The π–π dispersion coefficient between cyclopentadienone and cis-hex-3-ene-1,5-diyne

Cyclopentadienone, C₅H₄O, is the planar ring C(O)–CH–CH–CH–CH, numbered 1 to 5 in that order, with O6 on C1. The ring atoms lie on a circle in the yz plane, with z pointing from its centre to C1 and numbers increasing from +z towards +y, and outside bonds are radial. Its bonds, and their symmetric copies, are C1–C2 = 1.51, C2–C3 = 1.35, C3–C4 = 1.49, C1–O6 = 1.21 and C–H = 1.09 Å. It is described by 6 π electrons (36 more are frozen) in 6 orbitals: π₁² π₂² π₃² of Hartree–Fock (RHF) in cc-pVDZ, and the 3 virtual π combinations closest to the STO-3G space.

cis-Hex-3-ene-1,5-diyne, C₆H₄, has the SMILES C#C/C=C\C#C, whose order numbers its heavy atoms. It is held planar, with these (y, z) in Å and their images under y → −y: C1 (2.23, −1.06), C2 (1.50, −0.10), C3 (0.68, 1.06), H on C1 (2.86, −1.92). The other hydrogens lie on the outer bisectors, with C–H = 1.09 Å. It is described by 6 π electrons (34 more are frozen) in 6 orbitals: π₁² π₂² π₃² of Hartree–Fock (RHF) in cc-pVDZ, and the 3 virtual π combinations closest to the STO-3G space.

Each is in the lowest totally symmetric singlet state of its Coulomb Hamiltonian, whose rounded integrals define a finite-basis problem. Let s and ω be the squared transition dipoles along an axis i and the excitation energies of cyclopentadienone, s′ and ω′ those of cis-hex-3-ene-1,5-diyne along j, and X_ij = Σss′/(ω + ω′). Bound the dispersion energy −C₆/R⁶ in atomic units from moments of the two spectra. Bounds are rounded outwards. Widths are taken from the printed bounds; other table entries, intermediate steps and diagnostics use unrounded values.

As exceptions, the intervals for C₆, the geometric mean and Tang's rule come from other printed intervals. So does any percentage after “at least”, which is rounded down.

In each energy, 1/(ω + ω′) has derivatives of alternating sign. So Gauss's rule from k Lanczos steps (a₁ is the mean ω, b₁ its spread) bounds X from below, and Radau's, with one more line at the gap Δ, from above. The ground states and gaps come from untimed diagonalizations, and are then verified. Each row gives a spectrum's main excitation, its moments, and both rules as strengths at energies (π orbitals give no dipole along x):
spectrum | largest part | Δ | Σs | a₁ | b₁ | Radau, k = 1 | a₂ | Gauss, k = 2
cyclopentadienone, z | 59% π₂ → π₄ | 0.318 | 5.563 | 0.4635 | 0.0806 | 1.306 at 0.3180, 4.257 at 0.5081 | 0.7245 | 5.148 at 0.4406, 0.414 at 0.7474
cyclopentadienone, y | 68% π₃ → π₆ | 0.248 | 1.412 | 0.5059 | 0.102 | 0.190 at 0.2480, 1.222 at 0.5459 | 0.5277 | 0.781 at 0.4146, 0.630 at 0.6190
cis-hex-3-ene-1,5-diyne, y | 84% π₃ → π₄ | 0.346 | 4.770 | 0.3770 | 0.0758 | 4.087 at 0.3460, 0.683 at 0.5623 | 0.7030 | 4.547 at 0.3602, 0.222 at 0.7198
cis-hex-3-ene-1,5-diyne, z | 47% π₃ → π₅ | 0.336 | 3.279 | 0.5073 | 0.0631 | 0.391 at 0.3360, 2.888 at 0.5305 | 0.6469 | 2.856 at 0.4830, 0.423 at 0.6711

The gaps alone give X_zy ≤ 5.563×4.770/(0.318 + 0.346) ≈ 40.0, and the means give X_zy ≥ 5.563×4.770/(0.4635 + 0.3770) ≈ 31.5. The two-line Radau spectra give X_zy ≤ 1.306×4.087/0.6640 + 1.306×0.683/0.8803 + 4.257×4.087/0.8541 + 4.257×0.683/1.0704 ≈ 32.2, and the Gauss ones X_zy ≥ 5.148×4.547/0.8008 + 5.148×0.222/1.1604 + 0.414×4.547/1.1076 + 0.414×0.222/1.4672 ≈ 31.9. Averaged over orientations, C₆ = ⅔(X_zy + X_zz + X_yy + X_yz).
k | Lanczos ms | X_zy | X_zz | X_yy | X_yz | C₆ | width/middle
1 | 0.4 | [31.56, 32.14] | [18.79, 19.04] | [7.62, 7.82] | [4.569, 4.653] | [41.69, 42.44] | 1.8%
2 | 0.7 | [31.983, 32.012] | [18.965, 18.979] | [7.771, 7.786] | [4.6314, 4.6374] | [42.233, 42.277] | 0.10%
3 | 1 | [32.0019, 32.0041] | [18.9751, 18.9762] | [7.7817, 7.7833] | [4.63597, 4.63649] | [42.2631, 42.2668] | 0.0088%

From k = 2, taking only cyclopentadienone to k = 3 closes 66% of the unrounded width, and taking only cis-hex-3-ene-1,5-diyne there closes 26%.

At a fixed orientation, the pair of axes along the separation (listed first) counts four times and each transverse pair once. For example:
axes of cyclopentadienone | parallel axes of cis-hex-3-ene-1,5-diyne | C₆ | k = 3
x, y, z | x, y, z | X_yy + X_zz | [26.7568, 26.7595]
x, y, z | x, z, y | X_yz + X_zy | [36.6378, 36.6406]
x, y, z | z, x, y | X_zy | [32.0019, 32.0041]
x, y, z | y, x, z | X_zz | [18.9751, 18.9762]
z, x, y | x, y, z | X_yz | [4.63597, 4.63649]
z, x, y | x, z, y | X_yy | [7.7817, 7.7833]
z, x, y | z, x, y | X_yy + 4X_zz | [83.6821, 83.6881]

With up to 14 steps, the like pairs' coefficients are C in [34.875, 34.876] (cyclopentadienone) and C′ in [51.365, 51.366] (cis-hex-3-ene-1,5-diyne). Their geometric mean, [42.324, 42.326], is an upper bound by Cauchy–Schwarz, and is at least 0.13% too high. With the mean polarizabilities α in [10.145, 10.146] and α′ in [13.011, 13.012], Tang's rule 2CC′/(Cα′/α + C′α/α′) gives [42.259, 42.262], at least 0.0026% too low.